20 spin-polarized electrons on Haldane's sphere at 2l = 37 with V₁ repulsion

N = 20 spin-polarized electrons share the 38 orbitals of one Landau level on a sphere, a finite shell with l = 37/2. That is the value 2l = 2 N − 3 of the Moore–Read ν = 1/2 state. With n_m the number of pairs of angular momentum 2l − m (m odd), and Haldane's pseudopotentials V_m as coefficients,
H = n₁.
Bound the ground-state energy E.

Bounds are rounded outwards (lower ones down, upper ones up), and the certificate's constant down. Gaps come from the printed numbers, and the shares of the excess are rounded to sum to 100%.

The 19 numbers n_m ≥ 0 sum to 190. Spread evenly over the pair states they give 19.73, the mean energy of all 3.4×10¹⁰ states. The occupations 10000111111100000001111111100000011110 of the L_z orbitals give E ≤ 13.39. An unrestricted determinant (0.4 s) gives E ≤ 12.50. Gaps to the best upper bound are given as shares of the 7.23 gained below that mean.

Minimizing ⟨H⟩ over mean n_m, under conditions that every state obeys, bounds E from below. The rank-k density multipole has the square G_k = 20 + 2 Σ R_k(m) n_m ≥ 0, where the 6j symbol in R_k(m) = 38(−1)^m{37/2 37/2 37−m; 37/2 37/2 k} makes it a polynomial in x = (37 − m)(38 − m)/721.5 − 1: R₁ = x, R₂ = (1443 x² + 2 x − 481)/960. The 18 holes form h_m = n_m − (1/19) w_m ≥ 0 pairs in a channel of w_m states, so n₁ ≥ 73/19, n₃ ≥ 69/19, n₅ ≥ 65/19 and so on.
The G_k with k ≤ 5 leave the bound at the trivial 0.
With G₁, …, G₆ alone, the minimum 1.51 has n₁ ≈ 1.51, n₃ ≈ 52.24, n₉ ≈ 15.74, n₁₁ ≈ 55.70, n₂₁ ≈ 36.63, n₂₃ ≈ 18.29 and n₃₇ ≈ 9.89, where R₆ ≈ −0.418, −0.008, −0.201, −0.315, 0.125, −0.146, 1.000 and G₁ = G₂ = G₃ = G₄ = G₅ = G₆ = 0. Dually, with rounded multipliers, every V_m ≥ 0.1671 + 0.4936 R₁ + 0.7060 R₂ + 0.7427 R₃ + 0.5986 R₄ + 0.3605 R₅ + 0.1249 R₆, and Σ R_k n_m ≥ −10, so E ≥ 190·0.1671 − 10·3.0263 ≥ 1.48.
With G₁, …, G₈ alone, the minimum 1.66 has n₁ ≈ 1.666, n₃ ≈ 51.79, n₉ ≈ 19.01, n₁₁ ≈ 51.36, n₁₉ ≈ 0.590, n₂₁ ≈ 51.10, n₃₁ ≈ 6.16 and n₃₃ ≈ 8.32, where R₇ ≈ −0.460, 0.246, −0.260, 0.033, −0.263, −0.318, 0.099, −0.348 and G₁ = G₂ = G₃ = G₄ = G₅ = G₆ = G₇ = 0. Dually, again with rounded multipliers, every V_m ≥ 0.1820 + 0.5142 R₁ + 0.7340 R₂ + 0.7762 R₃ + 0.6417 R₄ + 0.4060 R₅ + 0.1799 R₆ + 0.0419 R₇, so E ≥ 190·0.1820 − 10·3.2939 ≥ 1.64.
With G₁, …, G₁₀ alone, the minimum 1.68 has n₁ ≈ 1.687, n₃ ≈ 51.72, n₉ ≈ 19.92, n₁₁ ≈ 49.82, n₁₉ ≈ 10.16, n₂₁ ≈ 36.49, n₂₅ ≈ 3.80, n₂₇ ≈ 8.41 and n₃₇ ≈ 7.98, where R₁₀ ≈ −0.263, 0.058, 0.016, −0.256, −0.224, −0.226, 0.319, 0.148, 1.000 and G₁ = G₂ = G₃ = G₄ = G₅ = G₆ = G₇ = G₁₀ = 0.
Each row gives the bound, and the multipole that its minimum violates most, both from unrounded n_m.
conditions | E ≥ | gap | worst multipole | time
G_k, k ≤ 5 | 0.00 | 173% | G₆ = −50 | 2 ms
G_k, k ≤ 6 | 1.51 | 152% | G₁₅ = −53 | 3 ms
G_k, k ≤ 8 | 1.66 | 150% | G₂₅ = −33 | 3 ms
G_k, k ≤ 10 | 1.68 | 150% | G₁₃ = −37 | 5 ms
G_k, k ≤ 12 | 1.69 | 150% | G₁₄ = −23 | 6 ms
G_k, k ≤ 16 | 3.50 | 124% | G₁₇ = −18 | 10 ms
G_k, k ≤ 20 | 3.90 | 119% | G₂₉ = −9.2 | 30 ms
G_k, k ≤ 28 | 3.91 | 119% | G₂₉ = −5.0 | 50 ms
G_k, k ≤ 37 | 3.91 | 119% | all ≥ 0 | 60 ms
all G_k, holes | 3.93 | 119% | all ≥ 0 | 0.1 s

A rounded certificate for the full linear program subtracts
0.2475 G₁ + 0.3035 G₂ + 0.2644 G₃ + 0.1663 G₄ + 0.0677 G₅ + 0.0073 G₆ + 0.0027 G₁₁ + 0.0251 G₁₂ + 0.085 G₁₃ + 0.1266 G₁₄ + 0.1328 G₁₅ + 0.1046 G₁₆ + 0.0584 G₁₇ + 0.0131 G₂₉ + 0.0161 h₁₉ + 0.0099 h₃₁ + 0.0042 h₃₅ + 0.0872 h₃₇
from H, leaving the constant −32.05618 and pair energies ≥ 0.18920. So E ≥ 190·0.18920 − 32.05618 ≥ 3.89. The best trial state's excess of 8.61 over that sits, by unrounded values, in G₃ (14%), G₄ (14%), G₁₄ (12%), G₁₅ (11%), G₂ (9%) and G₁₃ (9%), with the other 31% in smaller terms. The unrounded certificate, which isn't printed, proves the stronger 3.93.

For cubic O, O†O + OO† has no three-body part, so it constrains the n_m too. Its positivity for O = a†a†a† (T1: 51 blocks up to 6×6, 0.1 s) gives 6.46 (gap 84%). Adding O = a†a†a (T2: 55 blocks up to 19×19, 0.3 s) gives 8.67 (gap 53%). In all, 8.67 ≤ E ≤ 12.50, with the lower bound from the run with T2, whose own certificate isn't printed.

The mean n_m for m ≤ 19 at each optimum, and the structure factor from all the unrounded n_m (uncertified):
m | x | spread evenly | linear program | + T1, T2 | best trial
1 | 0.85 | 19.73 | 3.93 | 8.68 | 12.50
3 | 0.65 | 18.65 | 41.58 | 29.66 | 23.37
5 | 0.46 | 17.57 | 11.73 | 17.45 | 19.24
7 | 0.29 | 16.49 | 3.71 | 11.58 | 13.73
9 | 0.13 | 15.41 | 22.20 | 14.32 | 14.03
11 | −0.03 | 14.32 | 13.66 | 17.97 | 15.93
13 | −0.17 | 13.24 | 23.12 | 15.49 | 15.75
15 | −0.30 | 12.16 | 6.12 | 12.86 | 13.42
17 | −0.42 | 11.08 | 17.58 | 9.90 | 10.61
19 | −0.53 | 10.00 | 1.95 | 8.93 | 8.77
G_k/20 for k = 1, …, 12, linear program: 0, 0, 0, 0, 0, 0, 2.42, 2.26, 1.69, 1.04, 0, 0.
+ T1, T2: 0.00, 0.04, 0.09, 0.18, 0.31, 0.58, 1.59, 1.57, 0.97, 0.69, 0.52, 0.39.
Best trial: 0.05, 0.13, 0.24, 0.35, 0.45, 0.56, 1.34, 0.96, 0.67, 0.63, 0.57, 0.51.

Adding ⟨H⟩ ≤ 12.5 and extremizing each quantity proves that every ground state has 17.90 ≤ ⟨n₃⟩ ≤ 30.64, 2.38 ≤ ⟨G₇⟩ ≤ 46.54 and G₁ ≤ 17.2. As L(L + 1) = 360.75 G₁, its angular momentum is L ≤ 78, out of a possible 180.